A ferromagnet with one antiferromagnetic bond on a graph of seven sites and eleven bonds

For spins ½, Dᵢⱼ = 1/4 − Sᵢ·Sⱼ projects a pair on its singlet. Up to which K is the polarized state, of energy 0, a ground state?
  (a) H = D₁₂ + D₁₃ + D₂₃ + 3D₂₄ + D₂₅ + D₃₄ + D₃₆ + D₄₅ + D₄₇ + D₅₇ − K·D₅₆
  (b) H = 3D₁₂ + 4D₁₃ + 2D₂₃ + 2D₂₄ + 3D₂₅ + 3D₃₄ + 3D₃₆ + 2D₄₅ + 3D₄₇ + 4D₅₇ − K·D₅₆
  (c) H = D₁₂ + D₁₃ + D₂₃ + D₂₄ + D₂₅ + 3D₃₆ + D₄₅ + D₄₇ + 3D₅₆ + D₅₇ − K·D₃₄
  (d) H = D₁₂ + D₁₃ + D₂₃ + D₂₄ + D₂₅ + D₃₄ + D₃₆ + D₄₅ + D₄₇ + D₅₆ − K·D₅₇

Bounds are rounded outwards (lower ones down, upper ones up).

(a) By the octopus inequality of Caputo, Liggett and Richthammer, a star of positive couplings obeys Σᵢ JᵢDₖᵢ ≥ Σ JᵢJⱼDᵢⱼ/ΣJ, summed over the pairs of its ends, just as a star of conductances equals a mesh. Remove sites 1, 7, 2, 4 and 3 in turn:
  D₁₂ + D₁₃ ≥ (1/2)D₂₃, making (3/2)D₂₃
  D₄₇ + D₅₇ ≥ (1/2)D₄₅, making (3/2)D₄₅
  (3/2)D₂₃ + 3D₂₄ + D₂₅ ≥ (9/11)D₃₄ + (3/11)D₃₅ + (6/11)D₄₅, making (20/11)D₃₄ and (45/22)D₄₅
  (20/11)D₃₄ + (45/22)D₄₅ ≥ (180/187)D₃₅, making (21/17)D₃₅
  (21/17)D₃₅ + D₃₆ ≥ (21/38)D₅₆
So H ≥ (21/38 − K)D₅₆, whatever the number of flipped spins.

One flipped spin with amplitudes cᵢ has 2⟨ψ|Dᵢⱼ|ψ⟩ = (cᵢ − cⱼ)². Take the network's voltages, in reverse order: c₅ = 38, c₆ = 0,
  c₃ = (17c₆ + 21c₅)/38 = 21
  c₄ = (8c₃ + 9c₅)/17 = 30
  c₂ = (3c₃ + 6c₄ + 2c₅)/11 = 29
  c₇ = (c₄ + c₅)/2 = 34
  c₁ = (c₂ + c₃)/2 = 25
Then 2⟨ψ|H|ψ⟩ = 4² + 4² + 8² + 3·1² + 9² + 9² + 21² + 8² + 4² + 4² − 38²K = 798 − 1444K. The threshold is exactly K = 21/38 ≈ 0.5526.

Subtracting the mean of c leaves this unchanged, and makes the squared norm 5407 − 177²/7 = 6520/7. At K = 1, then, the ground-state energy is at least 21/38 − 1 = −17/38 ≥ −0.4474 and at most (798 − 1444)/(2·(6520/7)) = −2261/6520 ≤ −0.3467. Numerically (uncertified) it is −0.363.

(b) Remove sites 1, 7, 2, 4 and 3 in turn:
  3D₁₂ + 4D₁₃ ≥ (12/7)D₂₃, making (26/7)D₂₃
  3D₄₇ + 4D₅₇ ≥ (12/7)D₄₅, making (26/7)D₄₅
  (26/7)D₂₃ + 2D₂₄ + 3D₂₅ ≥ (52/61)D₃₄ + (78/61)D₃₅ + (42/61)D₄₅, making (235/61)D₃₄ and (1880/427)D₄₅
  (235/61)D₃₄ + (1880/427)D₄₅ ≥ (376/183)D₃₅, making (10/3)D₃₅
  (10/3)D₃₅ + 3D₃₆ ≥ (30/19)D₅₆
So H ≥ (30/19 − K)D₅₆.

The voltages are c₅ = 95, c₆ = 0,
  c₃ = (9c₆ + 10c₅)/19 = 50
  c₄ = (7c₃ + 8c₅)/15 = 74
  c₂ = (26c₃ + 14c₄ + 21c₅)/61 = 71
  c₇ = (3c₄ + 4c₅)/7 = 86
  c₁ = (3c₂ + 4c₃)/7 = 59
Then 2⟨ψ|H|ψ⟩ = 3·12² + 4·9² + 2·21² + 2·3² + 3·24² + 3·24² + 3·50² + 2·21² + 3·12² + 4·9² − 95²K = 14250 − 9025K. The threshold is exactly K = 30/19 ≈ 1.5789.

The squared norm becomes 32919 − 435²/7 = 41208/7. At K = 2, then, the ground-state energy is at least 30/19 − 2 = −8/19 ≥ −0.4211 and at most (14250 − 18050)/(2·(41208/7)) ≤ −0.3227. Numerically it is −0.328.

(c) Remove sites 1, 6, 7, 2 and 5 in turn:
  D₁₂ + D₁₃ ≥ (1/2)D₂₃, making (3/2)D₂₃
  3D₃₆ + 3D₅₆ ≥ (3/2)D₃₅
  D₄₇ + D₅₇ ≥ (1/2)D₄₅, making (3/2)D₄₅
  (3/2)D₂₃ + D₂₄ + D₂₅ ≥ (3/7)D₃₄ + (3/7)D₃₅ + (2/7)D₄₅, making (27/14)D₃₅ and (25/14)D₄₅
  (27/14)D₃₅ + (25/14)D₄₅ ≥ (675/728)D₃₄, making (141/104)D₃₄
So H ≥ (141/104 − K)D₃₄.

The voltages are c₃ = 104, c₄ = 0,
  c₅ = (25c₄ + 27c₃)/52 = 54
  c₂ = (3c₃ + 2c₄ + 2c₅)/7 = 60
  c₇ = (c₄ + c₅)/2 = 27
  c₆ = (c₃ + c₅)/2 = 79
  c₁ = (c₂ + c₃)/2 = 82
Then 2⟨ψ|H|ψ⟩ = 22² + 22² + 44² + 60² + 6² + 3·25² + 54² + 27² + 3·25² + 27² − 104²K = 14664 − 10816K. The threshold is exactly K = 141/104 ≈ 1.3558.

The squared norm becomes 31026 − 406²/7 = 7478. At K = 2, then, the ground-state energy is at least 141/104 − 2 = −67/104 ≥ −0.6443 and at most (14664 − 21632)/(2·7478) = −1742/3739 ≤ −0.4658. Numerically it is −0.507.

(d) Remove sites 1, 6, 2, 3 and 4 in turn:
  D₁₂ + D₁₃ ≥ (1/2)D₂₃, making (3/2)D₂₃
  D₃₆ + D₅₆ ≥ (1/2)D₃₅
  (3/2)D₂₃ + D₂₄ + D₂₅ ≥ (3/7)D₃₄ + (3/7)D₃₅ + (2/7)D₄₅, making (10/7)D₃₄, (13/14)D₃₅ and (9/7)D₄₅
  (10/7)D₃₄ + (13/14)D₃₅ ≥ (130/231)D₄₅, making (61/33)D₄₅
  (61/33)D₄₅ + D₄₇ ≥ (61/94)D₅₇
So H ≥ (61/94 − K)D₅₇.

The voltages are c₅ = 94, c₇ = 0,
  c₄ = (61c₅ + 33c₇)/94 = 61
  c₃ = (20c₄ + 13c₅)/33 = 74
  c₂ = (3c₃ + 2c₄ + 2c₅)/7 = 76
  c₆ = (c₃ + c₅)/2 = 84
  c₁ = (c₂ + c₃)/2 = 75
Then 2⟨ψ|H|ψ⟩ = 1² + 1² + 2² + 15² + 18² + 13² + 10² + 33² + 61² + 10² − 94²K = 5734 − 8836K. The threshold is exactly K = 61/94 ≈ 0.6489.

The squared norm becomes 36490 − 464²/7 = 40134/7. At K = 1, then, the ground-state energy is at least 61/94 − 1 = −33/94 ≥ −0.3511 and at most (5734 − 8836)/(2·(40134/7)) ≤ −0.2705. Numerically it is −0.284.